Is there a gap in a qubit chain with the move 0001 ↔ 0010?

Each site of an infinite chain has the states |0⟩, |1⟩, and H = Σhᵢ, where hᵢ acts on 4 consecutive sites as P₁, the projector on
P₁: 2|0001⟩ − |0010⟩
Bound Δ, the infimum of the positive spectrum over all finite defects and domain walls between zero-energy states.

All bounds are rounded outwards (lower ones down, upper ones up). The percentage width comes from the printed bounds, as does the percentage after “at least”, which is rounded down.

The moves conserve the count N(1). Up to period 3, the repeating patterns on which no term acts are 0, 1, 01 and 011.

Upper bounds. H maps a finite defect in such patterns only to other shapes and positions of it, and any positive level among these is at least Δ (z is the Bloch phase per step, tried at ±1). A search of hundreds of defects for low levels gave these examples:
- …111 000 111… and …111 0010 111… form a closed class, which stays in place. On it 5H = [[4,−2], [−2,1]]. Here there is 1 zero mode, and the next level is 1.
- …111 0000 111…, …111 00010 111… and …111 00100 111… form a closed class, which stays in place. On it 5H = [[4,−2,0], [−2,5,−2], [0,−2,1]]. Here there is 1 zero mode, and the next level is 3/5.
- …000 1 000… only hops, in steps of 1. On it 5H = 5 − 2z − 2z⁻¹. At z = 1 this is 1/5.
- …111 0000 0101… reaches 143 shapes. Keeping 3, 10, 40, 143 of them, always adding the narrowest neighbour (widths up to 6, 8, 11, 13), and minimizing ⟨H²⟩/⟨H⟩, which ignores zero modes, gives Δ ≤ 0.906, 0.439, 0.239, 0.184.

On 5 sites, h₁+h₂ splits the strings on which it acts into connected classes:
00001 00010 00100: [[4,−2,0], [−2,5,−2], [0,−2,1]]/5, eigenvalues 0, 3/5, 7/5
00011 00101 (and 1 more with this spectrum): [[4,−2], [−2,1]]/5, eigenvalues 0, 1

On 7 sites, h₁+h₂+h₃+h₄ has these classes:
0000001 0000010 0000100 0001000 0010000: [[4,−2,0,0,0], [−2,5,−2,0,0], [0,−2,5,−2,0], [0,0,−2,5,−2], [0,0,0,−2,1]]/5, characteristic polynomial x(25x² − 40x + 11)(25x² − 60x + 31), eigenvalues 0, (4 − √5)/5, (6 − √5)/5, (4 + √5)/5, (6 + √5)/5
0000011 0000101 0000110 0001001 0001010 0010001 0010010: [[4,−2,0,0,0,0,0], [−2,5,0,−2,0,0,0], [0,0,4,0,−2,0,0], [0,−2,0,5,0,−2,0], [0,0,−2,0,5,0,−2], [0,0,0,−2,0,5,−2], [0,0,0,0,−2,−2,2]]/5, eigenvalues 0, 0.338, 0.561, 0.780, 1.22, …
0000111 0001011 0010011 (and 3 more with this spectrum): [[4,−2,0], [−2,5,−2], [0,−2,1]]/5, eigenvalues 0, 3/5, 7/5
0001100 0010100 (and 10 more with this spectrum): [[4,−2], [−2,1]]/5, eigenvalues 0, 1
1000001 1000010 1000100 1001000: [[4,−2,0,0], [−2,5,−2,0], [0,−2,5,−2], [0,0,−2,1]]/5, characteristic polynomial x(x − 1)(25x² − 50x + 17), eigenvalues 0, (5 − 2√2)/5, 1, (5 + 2√2)/5

Lower bounds. Let εₘ be the least nonzero level of m consecutive terms with open ends. Terms more than 3 apart commute, so their products are ≥ 0, and ‖h‖ ≤ 1. Squaring the block and adding its translates, as Knabe did, then gives Δ ≥ (mεₘ − 3²)/(m − 3), which no length below makes positive. More flexibly, a semidefinite program makes Σᵢⱼhᵢhⱼ/(m − |i − j|) − γΣhᵢ/m + Y⊗1 − 1⊗Y ≥ 0 on the block, where Y acts on the excited states of m − 1 terms, within each class of strings that they connect. Over all translates Y cancels and only distant products are missing, so H² ≥ γH and Δ ≥ γ.
m | largest matrix | εₘ ≥ | in the class of | unknowns in Y | γ | seconds
4 | 7 | 0.3376 | 0000011 | 17 | fails (≈ −0.15) | 0.04
5 | 12 | 0.2990 | 00000011 | 60 | fails (≈ −0.0064) | 0.07
6 | 18 | 0.2742 | 000000011 | 194 | fails (≈ −0.0022) | 0.1
7 | 30 | 0.2266 | 0000000111 | 573 | 0.0654 | 2
8 | 55 | 0.2154 | 00000000111 | 1773 | 0.0918 | 6
9 | 88 | 0.2084 | 000000000111 | 5379 | 0.0937 | 50

What mattered at m = 8. Each version of that inequality is limited by a worst block state (uncertified), whose products at distance 0, 1, … add up to about the best γ, in units of its energy. With Y = 0 it has 20, 6, 1, 40, 10, 2, 18, 3% of its energy on successive terms, whereas Y forces equal shares.
version | products by distance | γ
Y = 0 | 1.000, −0.397, ≈0, −0.689, 0.010, 0.001, 0.014, 0.0003 | none
no products beyond distance 3 | 1.000, −0.321, ≈0, −0.711 | none
full | 1.0000, −0.3809, ≈0, −0.5552, 0.0088, 0.0017, 0.0167, 0.0008 | 0.0918

So 0.0937 ≤ Δ ≤ 0.184, a width of 49% of the upper bound. The level ε₉ exceeds Δ by at least 13%.